Anticommutation bounds for the Γ model on a 9-site fragment of the honeycomb lattice

With Pauli matrices X, Y, Z on 9 sites, H is the sum of
YᵢZⱼ + ZᵢYⱼ on i–j = 1–2, 5–7
XᵢZⱼ + ZᵢXⱼ on i–j = 2–5, 3–6, 7–8
XᵢYⱼ + YᵢXⱼ on i–j = 2–3, 4–5, 6–8, 7–9
Bound its lowest eigenvalue E₀.

Bounds, including those on the stars' eigenvalues, are rounded outwards (lower ones down, upper ones up). Percentages come from the printed bounds.

The 18 terms alone give E₀ ≥ −18×1 = −18. If strings P anticommute in pairs, (Σ cP)² = Σ c². Split H into such groups, and add up their minima:
  Y₁Z₂ + X₂Z₅ + Y₂X₃ ≥ −√3
  Z₁Y₂ + Z₂X₅ + X₂Y₃ ≥ −√3
  Y₅Z₇ + X₇Z₈ + Y₇X₉ ≥ −√3
  Z₅Y₇ + Z₇X₈ + X₇Y₉ ≥ −√3
  X₃Z₆ + X₆Y₈ ≥ −√2
  Z₃X₆ + Y₆X₈ ≥ −√2
  X₄Y₅ ≥ −1
  Y₄X₅ ≥ −1
So E₀ ≥ −4×√3 − 2×√2 − 2×1 ≥ −11.757.

Halving some terms between two groups does better:
  Y₁Z₂ + 0.5X₂Z₅ + Y₂X₃ ≥ −1.5
  Z₁Y₂ + 0.5Z₂X₅ + X₂Y₃ ≥ −1.5
  0.5Y₅Z₇ + 0.5X₂Z₅ + Y₄X₅ ≥ −√1.5
  0.5Y₅Z₇ + X₇Z₈ + Y₇X₉ ≥ −1.5
  0.5Z₅Y₇ + 0.5Z₂X₅ + X₄Y₅ ≥ −√1.5
  0.5Z₅Y₇ + Z₇X₈ + X₇Y₉ ≥ −1.5
  X₃Z₆ + X₆Y₈ ≥ −√2
  Z₃X₆ + Y₆X₈ ≥ −√2
So E₀ ≥ −4×1.5 − 2×√1.5 − 2×√2 ≥ −11.278.

Or split H into stars, each with half of each of one site's bonds. Their lowest eigenvalues are at least −1 for {1,4,9}, −1.708 for {2,5,7} and −1.367 for {3,6,8}, so E₀ ≥ −12.225.

From above, take a stabilizer state with Y₁Z₂ = Z₁Y₂ = X₃Z₆ = Z₃X₆ = X₇Z₈ = Z₇X₈ = X₄Y₅ = Y₄X₅ = −1. The other 10 terms average 0, as each anticommutes with one of these (Y₅Z₇ with X₇Z₈, Z₅Y₇ with X₇Z₈, X₂Z₅ with Y₁Z₂, Z₂X₅ with Z₁Y₂, X₂Y₃ with Y₁Z₂, Y₂X₃ with Y₁Z₂, X₆Y₈ with X₃Z₆, Y₆X₈ with X₃Z₆, …). So E₀ ≤ −8×1 = −8.

Diagonalization certifies −10.33950 ≤ E₀ ≤ −10.33949. Relative to that upper bound, the groups are 9.1% off, the stars 18% and the stabilizer state 23%. A moment bound minimizes ⟨H⟩ requiring only ⟨O†O⟩ ≥ 0, for O in the span of 1 and:
  the 27 single Paulis (324 moments after symmetry): no gain over −18
  the 18 terms, knowing only which anticommute (Lovász): E₀ ≥ −11.269, 9.0% off
  the terms, with their true products (135 moments): E₀ ≥ −11.269, 9.0% off
  + all strings on a site or bond (2268 moments, 4 s): E₀ ≥ −10.627, 2.8% off
  + products of touching terms (3489 moments, 11 s): E₀ ≥ −10.474, 1.3% off

Uncertified means of each type of term:
term | Lovász | last relaxation | a ground state
YZ | −0.514 | −0.540 | −0.534
ZY | −0.514 | −0.544 | −0.544
XZ | −0.578 | −0.480 | −0.453
ZX | −0.578 | −0.509 | −0.488
XY | −0.718 | −0.664 | −0.667
YX | −0.718 | −0.670 | −0.672